The hyperfine ground state of an organic radical with 13 nuclei

A spin 1/2, S₁, has H = Σ A S₁·I (model values, MHz) with 1 × ¹³C (I = 1/2, A = 40), 1 × ¹⁹F (I = 1/2, A = 20), 6 × ²H (I = 1, A = 12), 2 × ¹H (I = 1/2, A = 6) and 3 × ¹H (I = 1/2, A = −15). Bound the lowest energy E₀.

Bounds are rounded outwards (lower ones down, upper ones up), term by term in the sums for δ. Errors come from the printed bounds.

E₀ is at least the sum of the minima of H's parts, and for spins a ≤ b a dot product lies between −a(b+1) and ab. Nucleus by nucleus, E₀ ≥ −40×(1/2)×(1/2 + 1) − 20×(1/2)×(1/2 + 1) − 6×12×(1/2)×(1 + 1) − 2×6×(1/2)×(1/2 + 1) − 3×15×(1/2)×(1/2) = −137.25.

Call the groups' total spins S₂ to S₆. A star of bonds has no sign problem, so by Perron–Frobenius the ground state has each at its largest size, K = 1/2 for S₂, 1/2 for S₃, 6×1 = 6 for S₄, 2×1/2 = 1 for S₅ and 3×1/2 = 3/2 for S₆. Lieb–Mattis gives its total spin, S = |1/2 + 1/2 + 6 + 1 − 3/2 − 1/2| = 6. The collinear state gives E₀ ≤ −(1/2)×(40×1/2 + 20×1/2 + 12×6 + 6×1 + 15×3/2) = −65.25, and group by group E₀ ≥ −40×(1/2)×(1/2 + 1) − 20×(1/2)×(1/2 + 1) − 12×(1/2)×(6 + 1) − 6×(1/2)×(1 + 1) − 15×(1/2)×(3/2) = −104.25.

Slice the couplings into nested layers, each with one coupling to a sum of spins S(…):
  20 S₁·S₂ ≥ −20×(1/2)×(1/2 + 1) = −15
  8 S₁·S(2,3) ≥ −8×(1/2)×(1 + 1) = −8
  6 S₁·S(2,3,4) ≥ −6×(1/2)×(7 + 1) = −24
  6 S₁·S(2,3,4,5) ≥ −6×(1/2)×(8 + 1) = −27
  −15 S₁·S₆ ≥ −15×(1/2)×(3/2) = −11.25
So E₀ ≥ −85.25.

The negative couplings give at least −11.25, and the positive ones can be treated better. For spin 1/2 and A > 0 the ground state has every group up and the central spin down, mixed with single flip-flops. Its energy is −ΣAK/2 − δ, where the secular equation reads δ = Σ A²K/(2ΣAK + 2δ − A). Here 2ΣAK = 216 and A²K = 40²×1/2 = 800, 20²×1/2 = 200, 12²×6 = 864, 6²×1 = 36. The right side falls with δ, so upper and lower bounds alternate, starting from half the largest A:
  δ ≤ 20 gives δ ≥ 800/216 + 200/236 + 864/244 + 36/250 ≥ 3.703 + 0.847 + 3.54 + 0.144 = 8.234
  δ ≥ 8.234 gives δ ≤ 800/192.468 + 200/212.468 + 864/220.468 + 36/226.468 ≤ 4.157 + 0.942 + 3.919 + 0.159 = 9.177
  δ ≤ 9.177 gives δ ≥ 800/194.354 + 200/214.354 + 864/222.354 + 36/228.354 ≥ 4.1162 + 0.933 + 3.8856 + 0.1576 = 9.0924
  δ ≥ 9.0924 gives δ ≤ 800/194.1848 + 200/214.1848 + 864/222.1848 + 36/228.1848 ≤ 4.1198 + 0.9338 + 3.8887 + 0.1578 = 9.1001
So E₀ ≥ −11.25 − (216/4 + 9.1001) = −74.3501.

From above, couple spins of sizes a and b to c (a ⊗ b → c), step by step. In a coupled state Sᵢ acts as gᵢS(X) (projection theorem), with g = 1 at first. Joining X to Y adds the energy G times the product S(X)·S(Y), where G = Σ A gᵢgⱼ over the bonds between them:
  Align S(1,6) to 2: g = 1/4 for spin 1/2 and 3/4 for spin 3/2, inner bonds −15×0.75 = −11.25.
  Align S(2,3,4) to 7: g = 1/14 for spin 1/2 and 6/7 for spin 6.
  S(1,6) with S(2,3,4), 2 ⊗ 7 → 5: product (30 − 6 − 56)/2 = −16, G = 40×(1/14)×(1/4) + 20×(1/14)×(1/4) + 12×(1/4)×(6/7) = 51/14, energy −408/7; g scales by (6 − 16)/30 = −1/3 and 4/3.
  S(1,2,3,4,6) with S₅, 5 ⊗ 1 → 6: product (42 − 30 − 2)/2 = 5, G = 6×(−1/12) = −0.5, energy −2.5.
So E₀ ≤ −11.25 − 408/7 − 2.5 = −2017/28, with S = 6.

Diagonalizing 59 states certifies −74.005 ≤ E₀ ≤ −74.004 MHz. Measured from the upper end, and relative to the 8.754 that it gains below the collinear state, the errors are 722% for nuclei, 346% for groups, 128% for layers, 4.0% for δ and 22% for the coupled state. At total Sᶻ = 6, ⟨Sᶻ⟩ ≈ −0.411 for S₁, 0.441 for S₂, 0.471 for S₃, 5.792 for S₄, 0.985 for S₅ and −1.279 for S₆, which add up to it apart from rounding.